The first gap of a non-separable two-dimensional optical lattice, without searching the zone

An atom in the infinite continuum has H = −(∂x² + 2∂y²) + V, of period 2π in each coordinate, with

V = −2.5 C₁ − 2.5 C₂ − 0.6 C₃ + 0.3 C₄
C₁ = cos x
C₂ = cos y
C₃ = cos 2x
C₄ = cos x cos y

All quantities are dimensionless, and Eₙ(k) is the nth Bloch level. Bound Δ = min E₂(k) − max E₁(k).

Bounds are rounded outwards (lower ones down, upper ones up). Percentages and bounds on Δ come from the printed numbers.

First compare with separable potentials. For factors in [−1, 1], a product falls short of 1 by at most the sum of their shortfalls, and is at most the mean of their squares. Both bounds are exact at the origin:

−1 + cos x + cos y ≤ C₄ ≤ 1/2 + (1/4) cos 2x + (1/4) cos 2y
V ≥ V₋ = −0.3 − 2.2 cos x − 0.6 cos 2x − 2.2 cos y
V ≤ V₊ = 0.15 − 2.5 cos x − 0.525 cos 2x − 2.5 cos y + 0.075 cos 2y

Their bands are sums of one-dimensional bands, whose edges are periodic or antiperiodic levels. Leaving out the constants:

axis | V₋: band 1 starts above | V₋: band 2 starts above | V₊: band 1 ends below
x | −1.456 | 0.743 | −1.662
y | −0.882 | 1.218 | −1.020

So E₁ ≤ 0.15 − 1.662 − 1.02 = −2.532 and, exciting along y, E₂ ≥ −0.3 − 1.456 + 1.218 = −0.538. That proves Δ ≥ 1.994.

Next put walls at x, y = ±π. Every Bloch state is allowed by free (Neumann) walls, and every state within hard (Dirichlet) walls obeys any Bloch condition. So at all k, E₂ is at least the second free level N₂, and E₁ at most the first hard level D₁. The box's states separate by parity. Term by term V ≥ −(2.5×1 + 2.5×1 + 0.6×1 + 0.3×1) = −5.9, and subdividing the cell proves V ≥ v = −5.31.

The factor cosⁿ(x/2) vanishes on the walls, and has ⟨−∂x²⟩ = n²/(8n − 4) and ⟨cos hx⟩ = n!²/[(n − h)!(n + h)!]. The product with n = 4 and 2 has kinetic energy 4/7 + 2/3, and ⟨C₁⟩ = 4/5, ⟨C₂⟩ = 2/3, ⟨C₃⟩ = 2/5 and ⟨C₄⟩ = 8/15. So D₁ ≤ −2.508.

N₂ is the least of the second all-even free level and the other parities' lowest ones. To see how one is bounded, take the lowest that is odd only in y.

function | kinetic energy t | mean square
f₁ = sin(y/2) | 0.5 | 1/2
f₂ = cos x sin(y/2) | 1.5 | 1/4
f₃ = cos 2x sin(y/2) | 4.5 | 1/4
f₄ = sin(3y/2) | 4.5 | 1/2
f₅ = cos x sin(3y/2) | 5.5 | 1/4
f₆ = cos 2x sin(3y/2) | 8.5 | 1/4
f₇ = cos 3x sin(y/2) | 9.5 | 1/4

C₁f₁ = f₂
C₂f₁ = −(1/2) f₁ + (1/2) f₄
C₃f₁ = f₃
C₄f₁ = −(1/2) f₂ + (1/2) f₅
Vf₁ = 1.25 f₁ − 2.65 f₂ − 0.6 f₃ − 1.25 f₄ + 0.15 f₅
C₁f₂ = (1/2) f₁ + (1/2) f₃
C₂f₂ = −(1/2) f₂ + (1/2) f₅
C₃f₂ = (1/2) f₂ + (1/2) f₇
C₄f₂ = −(1/4) f₁ − (1/4) f₃ + (1/4) f₄ + (1/4) f₆
Vf₂ = −1.325 f₁ + 0.95 f₂ − 1.325 f₃ + 0.075 f₄ − 1.25 f₅ + 0.075 f₆ − 0.3 f₇

Orthogonal to f₁ and f₂, H ≥ t + v ≥ 4.5 − 5.31 = −0.81. So E = −1.97 is a lower bound if the Schur complement of H − E on f₁ and f₂ is nonnegative. Each other function lowers that by at most the product of its couplings over t + v − E, which leaves 1/2 × [[a, b], [b, c]], with
a = 3.72 − 1.7425/1.16 − 0.01125/2.16 ≥ 2.212
c = 2.21 − 0.8834375/1.16 − 0.78125/2.16 − 0.0028125/5.16 − 0.045/6.16 ≥ 1.078
|b| = |−1.325 − 0.30375/1.16 + 0.09375/2.16| ≤ 1.544
As a > 0 and ac ≥ b², this level is at least −1.97. That is no better than the −0.538 from V₋.

In large bases of sines and cosines, Ritz's method and a Schur complement, with V ≥ −5.31 on the omitted functions, give:

walls | first function | its energy | lowest level | second level
free | 1 | 0 | [−2.616, −2.615] | [0.738, 0.739]
free | sin(y/2) | 1.75 | [−0.47290, −0.47289] | –
free | sin(x/2) | 1.5 | [−0.358, −0.357] | –
free | sin(x/2) sin(y/2) | 3.325 | [1.905, 1.906] | –
hard | cos(x/2) cos(y/2) | −1.675 | [−2.56582, −2.56581] | –

So N₂ ≥ −0.47290, from the sin(y/2) level, D₁ ≤ −2.56581, and Δ ≥ 2.09291. Conversely, E₂ ≤ −0.47289 at k = (0, 1/2) and E₁ ≥ −2.56582 at (1/2, 1/2), so Δ ≤ 2.09293. Reflected in the walls, a box's states are Bloch states, and here the walls lose nothing within the precision. Smaller bases, with at least one function for each level, fall short of that upper bound on Δ as follows.

kinetic energy up to | free functions | N₂ ≥ | D₁ ≤ | Δ ≥ | relative shortfall | time
1 | 5 | −4.43 | −1.67 | −2.76 | 232% | 17 ms
2.5 | 9 | −2.76 | −1.67 | −1.09 | 152% | 32 ms
5 | 16 | −1.34 | −2.44 | 1.10 | 47% | 13 ms
10 | 28 | −0.480 | −2.553 | 2.073 | 0.95% | 22 ms
20 | 51 | −0.47295 | −2.56569 | 2.09274 | 0.0091% | 16 ms

Moving one pair of walls to 0 and 2π gives N₂ ≥ −2.615 and D₁ ≤ −0.316 for x; N₂ ≥ −2.568 and D₁ ≤ −0.471 for y. Each of these fails to separate the bands.